Two-sided bounds on the ionization energies of H₂CBe

H₂CBe is planar (yz), with C–Be in that order along the twofold axis z. It has C–H = 1.10 Å, C–Be = 1.54 Å and ∠HCBe = 123°. Ĥ is the Coulomb Hamiltonian of 8 electrons (4 more are frozen) in 8 orbitals: 3a₁² 1b₂² 4a₁² 1b₁² of Hartree–Fock (RHF) in cc-pVDZ, and the lowest 4 of the 6 virtual combinations closest to the ANO-RCC-MB space. Its rounded integrals define a finite-basis problem, not the continuum one. Energies are in eV, with totals counted from E(RHF) = −53.503 Eh. The Fock levels are 3a₁ −22.51 (54% on C), 1b₂ −13.79 (54% on C), 4a₁ −12.00 (61% on C), 1b₁ −6.78 (57% on C), 5a₁ −0.25 (96% on Be), 2b₂ 3.43 (95% on Be), 2b₁ 6.53 (57% on Be) and 6a₁ 14.22 (44% on C). Percentages are uncertified weights of orbitals on sets of like atoms and, below, of vectors in excitations i → a of the RHF determinant (only the largest are listed).

ψ is the lowest of 492 ¹A₁ states (in C₂v). Bound the vertical ionization energies I₁ ≤ I₂ ≤ …, counted within each symmetry, to ²B₁, ²A₁ and ²B₂ states of H₂CBe⁺ in the same orbitals, with trial spaces of up to n + 1 holes and n particles (1h, 2h1p, …) and sharp floors under higher levels. Bounds are rounded outwards. Widths are taken from the printed bounds; other table entries, intermediate steps and diagnostics use unrounded values.

As exceptions, the intervals for I + ε and comparisons between bounds come from the printed numbers. In the tables, the Ritz value θ₁ is an upper bound, and so is rounded up.

A converged Temple bound fixes ψ's energy at −1.4632. Counted from there, Ritz values θ_j are upper bounds on I_j. Let W be the Gram matrix of their residuals, with W₁₁ = σ₁². Let β_m be level m + 1, rounded down after an untimed diagonalization and proved by a Cholesky factorization, so that I_(m+1) ≥ β_m. If θ_m < β_m, the eigenvalues of the m×m matrix θ_j δ_jk − W_jk/√((β_m − θ_j)(β_m − θ_k)) are lower bounds on I₁ to I_m (Lehmann; Temple for m = 1).

²B₁ has 588 states, beginning with 93% 1b₁ hole, 69% 4a₁ 1b₁ → 5a₁, 76% 4a₁ 1b₁ → 5a₁ and 72% 1b₁² → 2b₁, and β₁ = 12.11, β₂ = 13.45 and β₃ = 13.85. The bare 1b₁ hole has θ = 6.782 + 1.463, and 40% of its variance is from 2h1p terms; its largest part is 15% 3a₁ 1b₁ → 6a₁. At 3h2p, θ₁ = 7.122, θ₂ = 12.392, W₁₁ = 2.737, W₂₂ = 10.27 and |W₁₂| = 2.314. Temple gives I₁ ≥ 7.122 − 2.737/(12.11 − 7.122) ≈ 6.57. For m = 2 the diagonal is 7.122 − 2.737/6.328 = 6.69 and 12.392 − 10.27/1.058 = 2.69, and the coupling 2.314/√(6.328×1.058) = 0.894, so I₁ ≥ 2.49 and I₂ ≥ 6.88.
space | size | ms | θ₁ | σ₁ | I₁ ≥ (m = 1) | I₁ ≥ (m = 2) | I₁ ≥ (m = 3) | I₂ without β₁
1h | 1 | 1 | 8.25 | 5.59 | 0.16 | – | – | –
2h1p | 17 | 2 | 7.46 | 3.60 | 4.66 | – | – | ≤ 13.74
3h2p | 103 | 3 | 7.13 | 1.65 | 6.57 | 2.49 | −64.47 | [6.88, 12.40]
4h3p | 294 | 9 | 7.064 | 0.332 | 7.041 | 7.046 | 7.047 | [11.00, 12.14]
5h4p | 485 | 26 | 7.0624 | 0.124 | 7.0592 | 7.0598 | 7.0600 | [12.051, 12.117]
6h5p | 571 | 37 | 7.0622 | 0.0161 | 7.0620 | 7.0620 | 7.0620 | [12.1152, 12.1158]
At 4h3p, m = 3 is 1.4 times as tight as Temple. At 3h2p, m = 3 is 130 times looser than Temple.

²A₁ has 616 states, beginning with 93% 1b₁² → 5a₁, 90% 4a₁ hole, 85% 4a₁ 1b₁ → 2b₁ and 54% 4a₁² → 5a₁, and β₁ = 11.44, β₂ = 16.79 and β₃ = 18.31. The bare 4a₁ hole has θ = 12.000 + 1.463, and 46% of its variance is from 2h1p terms; its largest part is 18% 4a₁ 1b₁ → 2b₁. At 3h2p, Temple gives I₁ ≥ 9.463 − 2.587²/(11.44 − 9.463) ≈ 6.07.
space | size | ms | θ₁ | σ₁ | I₁ ≥ (m = 1) | I₁ ≥ (m = 2) | I₁ ≥ (m = 3) | I₂ without β₁
1h | 2 | 2 | 13.47 | 7.28 | – | – | – | ≤ 23.98
2h1p | 22 | 2 | 10.67 | 6.15 | −38.45 | 4.45 | −51.63 | [8.46, 12.10]
3h2p | 112 | 3 | 9.47 | 2.59 | 6.07 | 8.54 | 8.70 | [10.77, 11.57]
4h3p | 308 | 10 | 9.332 | 0.703 | 9.096 | 9.264 | 9.275 | [11.405, 11.449]
5h4p | 504 | 26 | 9.3243 | 0.150 | 9.3135 | 9.3212 | 9.3217 | [11.4380, 11.4444]
6h5p | 594 | 42 | 9.3240 | 0.0206 | 9.3237 | 9.3239 | 9.3239 | [11.4436, 11.4439]
At 2h1p, m = 2 is 7.9 times as tight as Temple.

²B₂ has 588 states, beginning with 92% 1b₁² → 2b₂, 87% 1b₂ hole, 76% 1b₂ 1b₁ → 2b₁ and 55% 1b₂ 4a₁ → 5a₁, and β₁ = 12.62, β₂ = 18.03 and β₃ = 18.31. The bare 1b₂ hole has θ = 13.790 + 1.463, and 52% of its variance is from 2h1p terms; its largest part is 27% 1b₂ 1b₁ → 2b₁. At 3h2p, Temple gives I₁ ≥ 11.991 − 2.544²/(12.62 − 11.991) > 1.69.
space | size | ms | θ₁ | σ₁ | I₁ ≥ (m = 1) | I₁ ≥ (m = 2) | I₁ ≥ (m = 3) | I₂ without β₁
1h | 1 | 0.9 | 15.26 | 8.29 | – | – | – | –
2h1p | 17 | 2 | 13.18 | 4.03 | – | 4.54 | – | [9.91, 13.41]
3h2p | 103 | 3 | 12.00 | 2.54 | 1.69 | 10.91 | −27.14 | [11.48, 12.80]
4h3p | 294 | 9 | 11.866 | 0.727 | 11.164 | 11.779 | 11.783 | [12.561, 12.636]
5h4p | 485 | 25 | 11.8579 | 0.144 | 11.8305 | 11.8544 | 11.8546 | [12.6209, 12.6294]
6h5p | 571 | 36 | 11.8577 | 0.0205 | 11.8570 | 11.8575 | 11.8575 | [12.6283, 12.6289]
At 3h2p, m = 2 is 9.5 times as tight as Temple. At 3h2p, m = 3 is 3.8 times looser than Temple.

The best bounds, including those from β, compare with Koopmans' theorem (ε is the Fock level, as rounded) as follows, for the distinct tabulated levels enclosed to within 2 eV:
state | largest part | I | width/I | Koopmans' −ε | I + ε
1 ²B₁ | 93% 1b₁ hole | [7.0620, 7.0622] | 0.0028% | 6.78 | [0.2820, 0.2822]
1 ²A₁ | 93% 1b₁² → 5a₁ | [9.3239, 9.3240] | 0.0011% | – | –
2 ²A₁ | 90% 4a₁ hole | [11.4436, 11.4439] | 0.0026% | 12.00 | [−0.5564, −0.5561]
1 ²B₂ | 92% 1b₁² → 2b₂ | [11.8575, 11.8577] | 0.0017% | – | –
2 ²B₁ | 69% 4a₁ 1b₁ → 5a₁ | [12.1152, 12.1158] | 0.0050% | – | –
2 ²B₂ | 87% 1b₂ hole | [12.6283, 12.6289] | 0.0048% | 13.79 | [−1.1617, −1.1611]